Lower bounds from spin-reflection positivity for a C₁₀H₁₀ hydrocarbon with one hexagon in the Pariser–Parr–Pople model

The molecule is C₁₀H₁₀, with the SMILES C=CC=C1C=CC=CC1=C. Its 10 carbons, numbered in that order, have one π orbital each, and the 10 bonds are 1–2–…–10 and 4–9. The Hamiltonian is H = −t Σ hᵢⱼ + U Σ nᵢ↑nᵢ↓ + Σ Vᵢⱼ(nᵢ − 1)(nⱼ − 1), where hᵢⱼ = Σσ (c†ᵢσ cⱼσ + h.c.) hops along a bond. Here t = 2.4 eV and U = 11.13 eV. The geometry is idealized as flat, with bonds of 1.4 Å, regular rings, radial bonds from the rings and 120° angles in the chains; 1–2–3–4 and 2–3–4–9 are trans. The last sum has each pair of atoms once. At r Å apart, Vᵢⱼ is the Mataga–Nishimoto form U/(1 + Ur/14.4) rounded to 0.01 eV, which at the shortest distances gives 5.35 eV at 1.40 Å, 3.87 eV at 2.425 Å and 3.52 eV at 2.80 Å.

E(M) is the lowest energy of this finite lattice model with 10 π electrons and Sᶻ = M, that is, with total spin at least M. We certify these energies and the spin gap.

Bounds are rounded outwards (lower ones down, upper ones up), unless marked ≈. Differences and percentages come from the printed numbers, and errors marked < are rounded up.

Atoms 1, 3, 5, 7 and 9 form one sublattice, against five in the other, and we start from half the difference, M = 0. Exchange particles and holes for the down spins, with a sign on one sublattice. A state becomes a 252×252 matrix W, indexed by the occupations a of five up electrons and b of five down holes. H acts as L(W) = TW + WT + D∘W, where T is the spinless hopping, ∘ multiplies entries, and D(a, b) = ½Σᵢⱼ Vᵢⱼ(aᵢ − bᵢ)(aⱼ − bⱼ) with Vᵢᵢ = 11.13 eV. Moving one electron from atom 1 to 2 costs D = 11.13 − 5.35 = 5.78 eV. The matrix V has no eigenvalue below 4.51 eV, so the cross term −a·Vb is minus a Gram matrix.

Replacing a Hermitian W by |W| can't raise that term and changes no other, so some lowest state has W₀ ⪰ 0 (Lieb). If W ≻ 0 and L(W) ⪰ eW, then E(0) tr(W₀W) = tr(W₀L(W)) ≥ e tr(W₀W). This matrix form of Barta's bound needs only 252×252 factorizations for 63,504 amplitudes. The Hückel levels are ±5.3544, ±3.7183, ±3.0062, ±2.4000 and ±0.5543 eV. W = 1 has L(W) = 2T, so the lowest five give e ≈ 2×(−15.0332) = −30.0664 eV. The best determinant found gives −16.17121 eV and a converged Lanczos vector −18.13660 eV. Errors below are measured from the latter, as shares of the correlation energy between the two, 1.96539 eV.

The matrix exp(−βT) is a projected spin-density-wave state, and multiplying its entries by exp(−gD), a Jastrow factor, keeps it positive (β and g are in 1/eV). With tr W² = 1 and δ = 10⁻⁷ added to the diagonal, the largest e and the Rayleigh quotient bracket E(0) (a dash is below −100):

β | g = 0 | g = 0.02 | g = 0.05 | g = 0.07 | g = 0.1
0.15 | [−21.8, −13.3] | [−22.4, −12.5] | [−23.2, −11.2] | [−23.7, −10.3] | [−24.5, −9.0]
0.3 | [−64, −16.6] | [−25.1, −16.6] | [−20.1, −16.1] | [−20.6, −15.5] | [−21.6, −14.3]
0.4 | [–, −16.8] | [−54, −17.25] | [−19.7, −17.28] | [−19.6, −16.9] | [−20.5, −16.0]
0.7 | [–, −16.0] | [–, −16.9] | [−36, −17.76] | [−24.2, −17.94] | [−21.9, −17.71]
1.5 | [–, −15.0] | [–, −16.1] | [−67, −17.29] | [−53, −17.68] | [−41, −17.76]
3 | [–, −14.6] | [–, −15.8] | [–, −16.9] | [–, −17.41] | [–, −17.56]

The best lower bound here, at β = 0.4 and g = 0.07, errs by 74%, and the best upper bound, at β = 0.7 and g = 0.07, by 10%. Lanczos vectors grown from W = 1 needn't be positive, so δ is tuned for their lower bounds.

steps | least eigenvalue of W | δ | E(0) ≥ | error | E(0) ≤ | error
4 | −0.04 | 0.1 | −22.42 | 218% | −15.311 | 144%
8 | −0.009 | 0.1 | −20.34 | 112% | −17.926 | 11%
12 | −0.001 | 0.01 | −19.68 | 79% | −18.125 | 0.59%
16 | −3×10⁻⁴ | 0.003 | −18.66 | 27% | −18.1354 | 0.061%
24 | −2×10⁻⁵ | 3×10⁻⁴ | −18.201 | 3.3% | −18.13660 | <0.0006%

After 77 Lanczos steps, W's eigenvalues begin 0.796, 0.411, 0.201, 0.176 and 0.151. With δ = 10⁻⁷ it proves −18.13662 ≤ E(0) ≤ −18.13660 eV, in 0.5 s. Other sectors go the same way.

M | size of W | free electrons | E(M) ≥ | E(M) ≤ | E(M) − E(M − 1)
0 | 252 | −30.0664 | −18.1367 | −18.1366 | –
1 | 210 | −28.9578 | −17.5567 | −17.5566 | [0.5799, 0.5801]
2 | 120 | −24.1578 | −14.5222 | −14.5221 | [3.0344, 3.0346]
3 | 45 | −18.1454 | −10.6307 | −10.6306 | [3.8914, 3.8916]
4 | 10 | −10.7088 | −6.2558 | −6.2557 | [4.3748, 4.3750]
5 | 1 | 0.0000 | 0.0000 | 0.0000 | [6.2557, 6.2558]

So the ground state is a singlet, and the lowest state of higher spin is 0.5799 to 0.5801 eV above it, against 1.1086 eV for free electrons.